Replacing the long-range repulsion in a nine-dot piece of the square lattice by a short-range lower bound

The dots, with one orbital each, lie on a square grid:

 1   2       3
 4   5   6   7
 8   9

The 10 nearest-neighbour bonds are 1–2, 4–5–6–7, 8–9, 1–4, 2–5, 3–7, 4–8 and 5–9. The Hamiltonian is H = −t Σ hᵢⱼ + U Σ nᵢ↑nᵢ↓ + Σ Vᵢⱼnᵢnⱼ, where hᵢⱼ = Σσ (c†ᵢσ cⱼσ + h.c.) hops along a bond. Here t = 1 and U = 12, so energies are in units of t. The last sum has each pair of dots once. At r spacings apart, Vᵢⱼ is 3/r rounded to 0.01.

E₀ is the lowest energy of this finite extended Hubbard model with four electrons. How much of the repulsion can a short-range model keep, while staying below it as an operator?

Bounds are rounded outwards (lower ones down, upper ones up), and the uniform repulsion W is rounded down. Errors come from the printed numbers.

Up to one-body terms the repulsion is ½Σᵢⱼ Vᵢⱼnᵢnⱼ, with Vᵢᵢ = U. Some of its rows are:
dot 1: 12.00, 3.00, 1.00, 3.00, 2.12, 1.34, 0.95, 1.50, 1.34
dot 2: 3.00, 12.00, 1.50, 2.12, 3.00, 2.12, 1.34, 1.34, 1.50
dot 3: 1.00, 1.50, 12.00, 0.95, 1.34, 2.12, 3.00, 0.83, 1.06
dot 4: 3.00, 2.12, 0.95, 12.00, 3.00, 1.50, 1.00, 3.00, 2.12
dot 5: 2.12, 3.00, 1.34, 3.00, 12.00, 3.00, 1.50, 2.12, 3.00
dot 6: 1.34, 2.12, 2.12, 1.50, 3.00, 12.00, 3.00, 1.34, 2.12
dot 7: 0.95, 1.34, 3.00, 1.00, 1.50, 3.00, 12.00, 0.95, 1.34
dot 8: 1.50, 1.34, 0.83, 3.00, 2.12, 1.34, 0.95, 12.00, 3.00

Put xᵢ = nᵢ − ρᵢ, with ρ = (0.65, 0.37, 0.55, 0.31, 0.39, 0.23, 0.47, 0.62, 0.41) rounded from the density of H's numerical ground state and adjusted so that Σxᵢ = 0; all eigenvalues below are on such neutral vectors. If V − W is positive semidefinite on them, dropping ½x·(V − W)x can only lower the energy. This is Onsager's argument, and it leaves the repulsion W and a one-body potential. The simpler model's ground state, tried in the full H, also gives an upper bound. A uniform on-site W can be as large as V's least eigenvalue, 7.780, whose charge pattern is (0.30, −0.30, 0.005, −0.49, 0.58, −0.21, 0.11, 0.30, −0.30). With W = 7.77, the dropped term's mean in H's numerical ground state is spread over V's eigenvectors as follows.

eigenvalue v | ⟨x²⟩ along it | ½(v − 7.77)⟨x²⟩
7.780 | 0.4245 | 0.002
8.402 | 0.3854 | 0.122
8.815 | 0.3833 | 0.200
9.033 | 0.2935 | 0.185
9.402 | 0.2908 | 0.237
10.779 | 0.1831 | 0.275
12.175 | 0.0977 | 0.215
14.401 | 0.0689 | 0.228

A small semidefinite program then chooses, for each of three ranges, a W that is positive semidefinite on neutral vectors and makes that mean nearly least, and V − W ⪰ 0 is checked exactly after rounding. The table has each entry where some W isn't 0.

dot or pair | V | W on-site | W up to one bond | W up to two bonds
1 | 12.00 | 8.79 | 10.02 | 10.93
2 | 12.00 | 7.88 | 9.62 | 10.05
3 | 12.00 | 10.00 | 10.12 | 10.88
4 | 12.00 | 6.78 | 8.88 | 10.86
5 | 12.00 | 7.11 | 9.13 | 10.10
6 | 12.00 | 9.03 | 8.83 | 10.32
7 | 12.00 | 7.44 | 10.22 | 11.09
8 | 12.00 | 8.62 | 10.20 | 10.93
9 | 12.00 | 8.22 | 9.64 | 9.93
1–2 | 3.00 | 0 | 1.08 | 1.54
1–4 | 3.00 | 0 | 0.67 | 1.94
2–5 | 3.00 | 0 | 0.77 | 1.17
3–7 | 3.00 | 0 | 1.29 | 2.14
4–5 | 3.00 | 0 | 0.23 | 1.50
4–8 | 3.00 | 0 | 0.75 | 1.92
5–6 | 3.00 | 0 | 0.75 | 1.23
5–9 | 3.00 | 0 | 0.58 | 1.14
6–7 | 3.00 | 0 | 0.81 | 1.73
8–9 | 3.00 | 0 | 1.18 | 1.50
1–5 | 2.12 | 0 | 0 | 0.67
1–8 | 1.50 | 0 | 0 | 0.51
2–4 | 2.12 | 0 | 0 | 0.68
2–6 | 2.12 | 0 | 0 | 0.39
2–9 | 1.50 | 0 | 0 | −0.12
3–6 | 2.12 | 0 | 0 | 0.88
4–6 | 1.50 | 0 | 0 | 0.11
4–9 | 2.12 | 0 | 0 | 0.63
5–7 | 1.50 | 0 | 0 | 0.12
5–8 | 2.12 | 0 | 0 | 0.66
6–9 | 2.12 | 0 | 0 | 0.38

Each interacting model's energy is certified by Cholesky factorization in every spin sector, in about 0.1 s. The best determinant found, which breaks spin symmetry with |n↑ − n↓| up to 0.71, gives 4.210, which is 0.503 above the last row's upper bound. Errors are measured from that bound, as shares of this correlation energy.

W | largest eigenvalue of V − W | dropped term's mean in H's state | Σ⟨nᵢ↑nᵢ↓⟩ in the simpler model | E₀ ≥ | E₀ ≤ | lower bound's error
none (Hartree) | 14.40 | 9.730 | 0.64 | −10.004 | 10.490 | 2726%
uniform on-site | 6.63 | 1.464 | 0.07 | 1.582 | 4.168 | 422%
on-site | 6.24 | 1.013 | 0.06 | 2.111 | 4.163 | 317%
up to one bond | 3.36 | 0.362 | 0.04 | 3.214 | 3.859 | 98%
up to two bonds | 0.72 | 0.087 | 0.03 | 3.618 | 3.709 | 18%
all of V | 0.00 | 0.000 | 0.03 | 3.706 | 3.707 | –

A lower bound loses the dropped mean plus whatever the simpler model gains by relaxing: in the row “on-site”, 1.013 + 0.583 = 1.596. Cutting V off in the fluctuations x, while keeping the one-body potential, isn't safe. Taking U alone or U and the bonds' Vᵢⱼ as W leaves least eigenvalues of −4.22 and −3.39 in V − W, and gives energies of about 6.125 and 3.428, the first of which is above E₀. The uniform model's lowest state is a singlet, while the full model's is a triplet.